The bottom of a frustrated band on an infinite decorated chain of four sites per cell

The operator cᵢ† puts a particle on site i. H is the sum of h over all shifts of the site numbers by multiples of 4. Enclose the lowest one-particle energy E₀ for
  (a) h = (−c₁†c₃ − c₁†c₄ − c₂†c₃ − c₂†c₄ + c₂†c₆ − c₃†c₅ − c₃†c₆ − c₄†c₅ + h.c.) + 2c₁†c₁ − c₂†c₂ + 2c₃†c₃ + c₄†c₄
  (b) h = (−c₁†c₃ − c₁†c₄ − c₂†c₃ − c₂†c₄ + c₂†c₆ − c₃†c₅ + c₃†c₆ − c₄†c₅ + h.c.) + 2c₄†c₄
  (c) h = (c₁†c₃ + c₁†c₄ − c₂†c₃ + c₂†c₄ + c₂†c₆ − c₃†c₅ − c₃†c₆ + c₄†c₅ + h.c.) + c₁†c₁ + c₂†c₂ + c₃†c₃ + c₄†c₄
  (d) h = (c₁†c₃ + c₁†c₄ + c₂†c₃ − c₂†c₄ + 2c₂†c₆ + c₃†c₅ + c₃†c₆ − c₄†c₅ + h.c.) − c₂†c₂ − c₃†c₃

Bounds, including intermediate ones, are rounded outwards (lower ones down, upper ones up). Percentages come from the rounded numbers as printed.

(a) For amplitudes that gain a phase z = exp(ik) per cell, H becomes
  [2, 0, −1 − z⁻¹, −1 − z⁻¹]
  [0, −1 + z + z⁻¹, −1 − z⁻¹, −1]
  [−1 − z, −1 − z, 2, 0]
  [−1 − z, −1, 0, 1]
Making every hopping negative can only lower E₀, as replacing ψ by |ψ| shows. The least ratio Hψ/ψ of any positive ψ is then a lower bound (Barta). With all hoppings negative and z = 1, (3, 9, 4, 3) goes to (−8, −38, −16, −12), so E₀ ≥ −38/9 ≥ −4.23.

With the true signs, and x = cos k in [−1, 1], the leading minors of H + 3.3 are
  5.3
  10.6x + 12.19 ≥ 1.59, least at x = −1
  −4x² + 36.98x + 49.407 ≥ 8.427, least at x = −1
  −38.4x² + 115.434x + 161.9801 ≥ 8.1461, least at x = −1
The last is never negative and the others are positive, so by Sylvester's criterion E₀ ≥ −3.3. But det(H + 3.2) = −37.6x² + 106.496x + 139.7696 is −4.3264 at x = −1, so a level lies below −3.2.

Hence −3.3 ≤ E₀ ≤ −3.2, a gap of 2.4% of the upper bound's depth below the spectrum's mean (at 1). Numerically (uncertified) E₀ ≈ −3.2361, so the lower bound has 64% of the slack.

(b) Now H(z) is
  [0, 0, −1 − z⁻¹, −1 − z⁻¹]
  [0, z + z⁻¹, −1 + z⁻¹, −1]
  [−1 − z, −1 + z, 0, 0]
  [−1 − z, −1, 0, 2]
With all hoppings negative and z = 1, (3, 5, 4, 2) goes to (−12, −20, −16, −7), so E₀ ≥ −4.

With the true signs, the leading minors of H + 3.4 are
  3.4
  6.8x + 11.56 ≥ 4.76, least at x = −1
  −4x² + 19.12x + 25.704 ≥ 2.584, least at x = −1
  −35.2x² + 68.528x + 106.1216 ≥ 2.3936, least at x = −1
So E₀ ≥ −3.4. But det(H + 3.3) = −34.4x² + 61.254x + 89.8361 is −5.8179 at x = −1, so a level lies below −3.3.

Hence −3.4 ≤ E₀ ≤ −3.3, a gap of 2.6% of the upper bound's depth below the spectrum's mean (at 1/2). Numerically E₀ ≈ −3.3723, so the upper bound has 72% of the slack.

(c) Now H(z) is
  [1, 0, 1 − z⁻¹, 1 + z⁻¹]
  [0, 1 + z + z⁻¹, −1 − z⁻¹, 1]
  [1 − z, −1 − z, 1, 0]
  [1 + z, 1, 0, 1]
With all hoppings negative and z = 1, (5, 7, 6, 4) goes to (−15, −23, −18, −13), so E₀ ≥ −23/7 ≥ −3.29.

With the true signs, the leading minors of H + 1.7 are
  2.7
  5.4x + 7.29 ≥ 1.89, least at x = −1
  4x² + 10.58x + 8.883 ≥ 2.303, least at x = −1
  8x² + 9.186x + 4.1141 ≥ 1.4771, least at x ≈ −0.574
So E₀ ≥ −1.7. But det(H + 1.6) = 8x² + 6.832x + 0.3776 is −1.0752 at x = −0.4, so a level lies below −1.6.

Hence −1.7 ≤ E₀ ≤ −1.6, a gap of 3.8% of the upper bound's depth below the spectrum's mean (at 1). Numerically E₀ ≈ −1.6433, so the lower bound has 57% of the slack.

(d) Now H(z) is
  [0, 0, 1 + z⁻¹, 1 − z⁻¹]
  [0, −1 + 2z + 2z⁻¹, 1 + z⁻¹, −1]
  [1 + z, 1 + z, −1, 0]
  [1 − z, −1, 0, 0]
With all hoppings negative and z = 1, (1, 4, 2, 1) goes to (−6, −25, −12, −6), so E₀ ≥ −25/4 = −6.25.

With the true signs, the leading minors of H + 5.3 are
  5.3
  21.2x + 22.79 ≥ 1.59, least at x = −1
  −8x² + 63.96x + 78.797 ≥ 6.837, least at x = −1
  −16x² + 343.568x + 367.8541 ≥ 8.2861, least at x = −1
So E₀ ≥ −5.3. But det(H + 5.2) = −16x² + 318.592x + 332.1056 is −2.4864 at x = −1, so a level lies below −5.2.

Hence −5.3 ≤ E₀ ≤ −5.2, a gap of 2.1% of the upper bound's depth below the spectrum's mean (at −1/2). Numerically E₀ ≈ −5.2243, so the lower bound has 76% of the slack.